A lower bound from an effective Hamiltonian: the π electrons of the radical C=C[NH]

The radical C₂H₄N (SMILES C=C[NH], with its heavy atoms numbered from the left). Bond lengths in Å: C1–C2 1.39; C2–N 1.30. We keep 3 electrons in 3 localized ROHF/cc-pVDZ orbitals of the doublet, and freeze the other 20. Filled in the mean field: 1 = π(C2–N). Half filled: 2 = p(C1) − p(N). Empty: 3 = π*(C1–C2–N).
H = Σ h_pq E_pq + ½ Σ (pq|rs) (E_pq E_rs − δ_qr E_ps), where E_pq = a†_p↑ a_q↑ + a†_p↓ a_q↓. It is defined by these rounded integrals, in millihartree, with h_pq = h_qp and (pq|rs) = (qp|rs) = (rs|pq). Any others are small, and are set to zero.
h11 = −1204, h22 = −939, h33 = −808, h12 = 4, h13 = 24, h23 = 79
(11|11) = 458, (11|22) = 324, (11|33) = 457, (22|22) = 445, (22|33) = 352, (33|33) = 495
(12|12) = 72, (13|13) = 116, (23|23) = 75
(11|12) = −56, (11|13) = −2, (11|23) = −64, (22|12) = 51, (22|13) = 10, (22|23) = 60, (33|12) = −29, (33|13) = −35, (33|23) = −45
(12|13) = −48, (12|23) = 65, (13|23) = −25

The aim is a lower bound on the lowest doublet level from a small matrix. The search is for the few configurations that have to be treated exactly. The exact low levels and their states were computed first, by diagonalization. No proof relies on them, but they were used to pose the problem, and help to choose where to start, which bounds to try or keep and when to stop. A ket such as |udu⟩ is the normalized, spin-adapted configuration with those occupations n1, n2, …, where u and d are single electrons that raise and lower the running spin by ½ (Condon–Shortley phases, creators in orbital order). Numbers are shown rounded, so 0.00 need not be exactly zero, and bounds are rounded outwards. Any number whose inputs aren't all shown comes from unrounded values, and a list of the lowest or largest may stop within a tie.

Setting up
E₁ ≤ E₂ ≤ … are the levels of H on the 8 doublet configurations of 3 electrons.
Measure energies from ⟨2u0|H|2u0⟩ = 2h11 + h22 + (11|11) + 2(11|22) − (12|12) = −2·1204 − 939 + 458 + 2·324 − 72 = −2313. The mean field of |2u0⟩, F_pq = h_pq + Σ_r n_r [(pq|rr) − ½(pr|rq)], has F11 = −458, F22 = −140.5, F33 = 304.5, F12 = −26.5 and F23 = 29, with the rest at most 0.5 in size.
The lowest diagonal energies:
  |2u0⟩ at 0
  ⟨u20|H|u20⟩ = F22 − F11 + ½(22|22) − (11|22) + ½(12|12) = −140.5 + 458 + ½·445 − 324 + ½·72 = 252
  ⟨20u|H|20u⟩ = F33 − F22 + ½(22|22) − (22|33) + ½(23|23) = 304.5 + 140.5 + ½·445 − 352 + ½·75 = 353
  ⟨udu|H|udu⟩ = F33 − F11 − (11|33) + 1.5(12|12) + ½(13|13) = 304.5 + 458 − 457 + 1.5·72 + ½·116 = 471.5 (π → π*)
  |uud⟩ at 518.5, |02u⟩ at 701

Round 1
Gershgorin's theorem, with positive weights w, comes from a square (w_g c_f ± w_f c_g)² in the amplitudes of each two coupled configurations. Outside a chosen model space, it puts H above the diagonal matrix G_f = H_ff − R_f/w_f, with R_f = Σ |H_fg| w_g over the others outside. If the model space has m configurations, then by min-max level m + 1 is at least the lowest row G_f.
Take |2u0⟩ as the model space. To reach a target t, start at w = 1 and keep raising each weight to the first whole number above R_f/(H_ff − t).
Take the target t = 0.8 H_ff − 250, the best for the fold below of ten that were tried, each raised by bisection as far as limited weights allow. Three rows fall short, needing 399/300 = 1.3 for |u20⟩, 325/321 = 1.0 for |20u⟩ and 408/344 = 1.2 for |udu⟩. The weights settle at 11 for |u20⟩; 10 for |udu⟩; 9 for |20u⟩; 7 for |uud⟩ and |02u⟩; 6 for |u02⟩ and |0u2⟩. For example:
  |u20⟩: 252 − (120.9·10 to |udu⟩ + 91.9·7 to |uud⟩ + 1332 to 4 others)/11 = −37.5
Let i and j run over a model space, and on the span of the other configurations let H be at least a diagonal matrix with entries b_f > e. Completing the square in their amplitudes folds them into the effective Hamiltonian M_ij = H_ij − Σ_f H_if H_fj/(b_f − e) (Löwdin's partitioning). As H − e has no more negative eigenvalues than M − e, and M falls as e rises, level k is at least the lesser of e and M's k-th eigenvalue.
Fold into |2u0⟩, with b_f = 0.8 H_ff − 250 and e = −65. This e is a round value near the best one, which was found numerically. The largest terms:
  |uud⟩: coupling −39; H_ff = 518.5, b_f − e = 230
  |udu⟩: coupling 69; H_ff = 471.5, b_f − e = 192
  |02u⟩: coupling 48; H_ff = 701, b_f − e = 376
  |0u2⟩: coupling 116; H_ff = 882, b_f − e = 521
Then:
  M11 = 0 − 116²/521 − 69²/192 − 39²/230 − … = −65.13
So E₁ ≥ −65.2.
A configuration with the coupling v to M's eigenvector costs the bound v²/(b_f − e), against a second-order estimate of v²/(H_ff − e). Moving it into the model space should save about the difference, but moving in a low configuration may instead raise every b_f.
Candidates:
  |20u⟩: H_ff = 353, v = −1, cost 0.010, estimate 0.002
  |u20⟩: H_ff = 252, v = 1, cost 0.060, estimate 0.003
  |udu⟩: H_ff = 471.5, v = 69.3, cost 25, estimate 8.95
  |0u2⟩: H_ff = 882, v = 116, cost 26, estimate 14
Moving in each one, with a new scan of the targets for each:
  |20u⟩, with t = 0.9 H_ff − 240: E₁ ≥ −55.0
  |u20⟩, with t = 0.8 H_ff − 150: E₁ ≥ −56.3
  |udu⟩, with t = 0.7 H_ff − 110: E₁ ≥ −52.7
  |0u2⟩, with t = 0.9 H_ff − 260: E₁ ≥ −61.4

Round 2
Take |2u0⟩ and |udu⟩ as the model space.
Take the target t = 0.7 H_ff − 110. Two rows fall short, needing 278/186 = 1.5 for |u20⟩ and 229/216 = 1.1 for |20u⟩. The weights settle at 13 for |u20⟩; 10 for |20u⟩ and |uud⟩; 8 for |02u⟩; 7 for |0u2⟩; 6 for |u02⟩. For example:
  |u20⟩: 252 − (92·10 to |uud⟩ + 65·10 to |20u⟩ + 793 to 3 others)/13 = 70
Fold into |2u0⟩ and |udu⟩, with b_f = 0.7 H_ff − 110 and e = −52.7. The largest terms:
  |20u⟩: couplings −1, −97; H_ff = 353, b_f − e = 190
  |u20⟩: couplings 1, −121; H_ff = 252, b_f − e = 119
  |uud⟩: couplings −39, 36; H_ff = 518.5, b_f − e = 306
  |02u⟩: couplings 48, 54; H_ff = 701, b_f − e = 433
  |0u2⟩: couplings 116, −45; H_ff = 882, b_f − e = 560
Then:
  M11 = 0 − 116²/560 − 48²/433 − 39²/306 − … = −35.6
  M22 = 471.5 − 121²/119 − 97²/190 − 54²/433 − … = 278.5
  M12 = 69.3 + 116·45/560 − 48·54/433 + 39·36/306 + … = 74.9
M's lower triangle:
  |2u0⟩: −35.65
  |udu⟩: 74.9, 278.5
Its eigenvalues are −52.6 and 295.4. So E₁ ≥ −52.7.
The eigenvector for E₁ is (0.98, −0.22). Candidates:
  |20u⟩: H_ff = 353, v = 20, cost 2.2, estimate 1.0
  |u20⟩: H_ff = 252, v = 27.7, cost 6.4, estimate 2.5
  |0u2⟩: H_ff = 882, v = 123, cost 27, estimate 16
Moving in each one, with a new scan of the targets for each, but keeping equal weights where they do nearly as well:
  |20u⟩, with t = 0.8 H_ff − 110: E₁ ≥ −46.4
  |u20⟩, with equal weights: E₁ ≥ −45.5
  |0u2⟩, with t = 0.8 H_ff − 110: E₁ ≥ −43.6

Round 3
Take |2u0⟩, |udu⟩ and |0u2⟩ as the model space.
Take the target t = 0.8 H_ff − 110. Two rows fall short, needing 253/160 = 1.6 for |u20⟩ and 181/181 = 1.0 for |20u⟩. The weights settle at 15 for |u20⟩; 11 for |20u⟩; 10 for |uud⟩; 8 for |02u⟩ and |u02⟩. For example:
  |u20⟩: 252 − (92·10 to |uud⟩ + 65·11 to |20u⟩ + 768 to 2 others)/15 = 92
Fold into |2u0⟩, |udu⟩ and |0u2⟩, with b_f = 0.8 H_ff − 110 and e = −43.6. The largest terms:
  |20u⟩: couplings −1, −97, 48; H_ff = 353, b_f − e = 216
  |u20⟩: couplings 1, −121, 25; H_ff = 252, b_f − e = 135
  |uud⟩: couplings −39, 36, 81; H_ff = 518.5, b_f − e = 348
  |u02⟩: couplings 25, 55, −29; H_ff = 786, b_f − e = 562
  |02u⟩: couplings 48, 54, −94; H_ff = 701, b_f − e = 494
Then:
  M11 = 0 − 48²/494 − 39²/348 − 25²/562 − … = −10.2
  M22 = 471.5 − 121²/135 − 97²/216 − 54²/494 − … = 304.9
  M33 = 882 − 81²/348 − 94²/494 − 48²/216 − … = 828.6
  M23 = −45.3 + 121·25/135 + 97·48/216 + 54·94/494 + … = 3.6
  M13 = 116 + 48·94/494 + 39·81/348 + 25·29/562 + … = 135.5
M's lower triangle:
  |2u0⟩: −10.2
  |udu⟩: 66.0, 304.9
  |0u2⟩: 135.5, 3.6, 828.6
Its eigenvalues are −43.5, 316.5 and 850.3. So E₁ ≥ −43.6.

A trial state for E₁
Let ψ be the normalized lowest state in a trial space of selected configurations, with the mean μ (an upper bound), the residual r = (H − μ)ψ and the variance σ² = |r|². Select |2u0⟩, |udu⟩ and |0u2⟩. Then μ = −26.19 and σ² = 6300. Here ψ = 0.98|2u0⟩ − 0.15|udu⟩ − 0.13|0u2⟩.
The largest |r| are 54 on |uud⟩, 51 on |02u⟩ and 20 on |u02⟩. Add all above 50, which takes the trial space from three to five configurations. Then μ = −34.9 and σ² = 1380.

Result
So E₁ lies in [−43.6, −34.9], a window of 8.7. Diagonalization gives E₁ = −38.37 and E₂ = 113 (computed).

A second case: the π electrons of the radical C=C[NH] with its C1–C2 bond stretched to 3.15 Å

The radical C₂H₄N (SMILES C=C[NH], with its heavy atoms numbered from the left), with its C1–C2 bond stretched from 1.39 to 3.15 Å. Bond lengths in Å: C2–N 1.30. We keep 3 electrons in 3 localized ROHF/cc-pVDZ orbitals of the doublet, and freeze the other 20. Filled in the mean field: 1 = π(C2–N). Half filled: 2 = p(C1). Empty: 3 = π*(C2–N).
Now H has these integrals:
h11 = −1120, h22 = −656, h33 = −799, h12 = 2, h13 = 39, h23 = −8
(11|11) = 510, (11|22) = 139, (11|33) = 497, (22|22) = 554, (22|33) = 149, (33|33) = 533
(13|13) = 150
(11|12) = −5, (11|13) = −55, (11|23) = 6, (22|12) = 3, (22|13) = 16, (22|23) = −9, (33|12) = −4, (33|13) = 1, (33|23) = 5
(12|13) = 3, (13|23) = −2

The aim is a lower bound on the lowest doublet level from a small matrix. The search is for the few configurations that have to be treated exactly. Again the exact levels and states were used to pose the problem, and help to choose where to start, which bounds to try or keep and when to stop.

Setting up
E₁ ≤ E₂ ≤ … are the levels of H on the 8 doublet configurations of 3 electrons.
Measure energies from ⟨2u0|H|2u0⟩ = 2h11 + h22 + (11|11) + 2(11|22) = −2·1120 − 656 + 510 + 2·139 = −2108. The mean field of |2u0⟩ has F11 = −471, F22 = −101 and F33 = 194, with the rest at most 3.5 in size.
The lowest diagonal energies:
  |2u0⟩ at 0
  ⟨udu|H|udu⟩ = F33 − F11 − (11|33) + ½(13|13) = 194 + 471 − 497 + ½·150 = 243 (π → π*)
  ⟨uud|H|uud⟩ = F33 − F11 − (11|33) + 1.5(13|13) = 194 + 471 − 497 + 1.5·150 = 393
  ⟨20u|H|20u⟩ = F33 − F22 + ½(22|22) − (22|33) = 194 + 101 + ½·554 − 149 = 423 (p(C1) → π*)
  |u20⟩ at 508

Round 1
Take |2u0⟩ as the model space. Equal weights give:
  |udu⟩: 243 − (129.9 to |uud⟩ + 39.6 to |0u2⟩ + 12 to |u20⟩ + 15.6 to 3 others) = 45.9
  |uud⟩: 393 − (130 to |udu⟩ + 69 to |0u2⟩ + 13 to |u20⟩ + 4.9 to 2 others) = 176
The other five rows are at least 394. So E₂ ≥ 45. Ten targets for unequal weights were also tried in the fold below, but gain little or nothing. Solving numerically puts the best energy e for the fold below near −37. For comparison, first take e = 0.
Fold into |2u0⟩, with b_f = G_f and e = 0. The largest terms:
  |20u⟩: coupling 1; H_ff = 423, b_f − e = 394
  |u02⟩: coupling 2; H_ff = 767, b_f − e = 744
  |02u⟩: coupling −3; H_ff = 849, b_f − e = 761
  |0u2⟩: coupling 150; H_ff = 685, b_f − e = 556
Then:
  M11 = 0 − 150²/556 − 3²/761 − 2²/744 − … = −40.501
So E₁ ≥ −40.6. As e falls from 0, M rises at the rate Σ H_1f²/(b_f − e)² = 0.073 at first, so the two meet below −40.5/1.07 = −37, rounded up.
Fold into |2u0⟩, with b_f = G_f and e = −37. The largest terms:
  |20u⟩: coupling 1; H_ff = 423, b_f − e = 431
  |u02⟩: coupling 2; H_ff = 767, b_f − e = 781
  |02u⟩: coupling −3; H_ff = 849, b_f − e = 798
  |0u2⟩: coupling 150; H_ff = 685, b_f − e = 593
Then:
  M11 = 0 − 150²/593 − 3²/798 − 2²/781 − … = −38.0
So E₁ ≥ −38.
Candidates:
  |uud⟩: H_ff = 393, v = 0, cost 0, estimate 0
  |udu⟩: H_ff = 243, v = 0, cost 0, estimate 0
  |02u⟩: H_ff = 849, v = −3, cost 0.011, estimate 0.010
  |0u2⟩: H_ff = 685, v = 150, cost 38, estimate 31
Moving in each one, with a new scan of the targets for each, but keeping equal weights where they do nearly as well:
  |uud⟩, with equal weights: E₁ ≥ −34.87
  |udu⟩, with equal weights: E₁ ≥ −36.05
  |02u⟩, with equal weights: E₁ ≥ −37.24
  |0u2⟩, with t = 0.7 H_ff − 40: E₁ ≥ −32.67

Round 2
Take |2u0⟩ and |0u2⟩ as the model space.
Take the target t = 0.7 H_ff − 40. One row falls short, needing 157/113 = 1.4 for |udu⟩. The weights settle at 25 for |udu⟩; 21 for |uud⟩; 4 for |u20⟩; 2 for |20u⟩ and |02u⟩; 1 elsewhere. For example:
  |udu⟩: 243 − (130·21 to |uud⟩ + 12·4 to |u20⟩ + 27 to 3 others)/25 = 131
Fold into |2u0⟩ and |0u2⟩, with b_f = 0.7 H_ff − 40 and e = −32.67. The largest terms:
  |20u⟩: couplings 1, −3; H_ff = 423, b_f − e = 289
  |uud⟩: couplings 0, −69; H_ff = 393, b_f − e = 268
  |udu⟩: couplings 0, −40; H_ff = 243, b_f − e = 163
  |u02⟩: couplings 2, −4; H_ff = 767, b_f − e = 530
  |02u⟩: couplings −3, 12; H_ff = 849, b_f − e = 587
Then:
  M11 = 0 − 3²/587 − 2²/530 − 1²/289 = −0.03
  M22 = 685 − 68.6²/268 − 39.6²/163 − 12²/587 − … = 657.48
  M12 = 150 + 3·12/587 + 2·4/530 + 3/289 = 150.09
M's lower triangle:
  |2u0⟩: −0.03
  |0u2⟩: 150.09, 657.48
Its eigenvalues are −32.67 and 690.12. So E₁ ≥ −32.67.
The eigenvector for E₁ is (0.98, −0.21). Candidates:
  |uud⟩: H_ff = 393, v = 14.6, cost 0.79, estimate 0.50
  |udu⟩: H_ff = 243, v = 8.4, cost 0.44, estimate 0.26
Moving in each one, with a new scan of the targets for each:
  |uud⟩, with t = 230: E₁ ≥ −32.00
  |udu⟩, with t = 380: E₁ ≥ −32.01

Round 3
Take |2u0⟩, |0u2⟩ and |uud⟩ as the model space.
Take the target t = 230. One row falls short, needing 27.6/13 = 2.1 for |udu⟩. The weights settle at 3 for |udu⟩; 1 elsewhere. For example:
  |udu⟩: 243 − (12 to |u20⟩ + 8.5 to |20u⟩ + 7.1 to 2 others)/3 = 234
Fold into |2u0⟩, |0u2⟩ and |uud⟩, with b_f = G_f and e = −32. The largest terms:
  |20u⟩: couplings 1, −3, 2.4; H_ff = 423, b_f − e = 415
  |u20⟩: couplings 0, 2, −13; H_ff = 508, b_f − e = 433
  |udu⟩: couplings 0, −40, 130; H_ff = 243, b_f − e = 266
  |u02⟩: couplings 2, −4, 0; H_ff = 767, b_f − e = 771
  |02u⟩: couplings −3, 12, −2.4; H_ff = 849, b_f − e = 802
Then:
  M11 = 0 − 3²/802 − 2²/771 − 1²/415 = −0.02
  M22 = 685 − 39.6²/266 − 12²/802 − 3²/415 − … = 678.87
  M33 = 393 − 129.9²/266 − 13²/433 − 2.4²/415 − … = 329.07
  M23 = −68.59 + 40·130/266 + 2·13/433 + 12·2.4/802 + … = −49.12
  M12 = 150 + 3·12/802 + 2·4/771 + 3/415 = 150.06
M's lower triangle:
  |2u0⟩: −0.02
  |0u2⟩: 150.06, 678.87
  |uud⟩: −0.02, −49.12, 329.073
Its eigenvalues are −32.00, 323.40 and 716.52. So E₁ ≥ −32.

A trial state for E₁
Select |2u0⟩, |0u2⟩ and |uud⟩. Then μ = −31.88 and σ² = 53.6. Here ψ = 0.98|2u0⟩ − 0.21|0u2⟩ − 0.03|uud⟩.
The largest |r| are 5.3 on |02u⟩, 3.9 on |udu⟩ and 2.8 on |u02⟩. Add all above 2, which takes the trial space from three to six configurations. Then μ = −31.986 and σ² = 2.67.

Result
So E₁ lies in [−32, −31.98], a window of 0.02. Diagonalization gives E₁ = −31.99150 and E₂ = 167 (computed).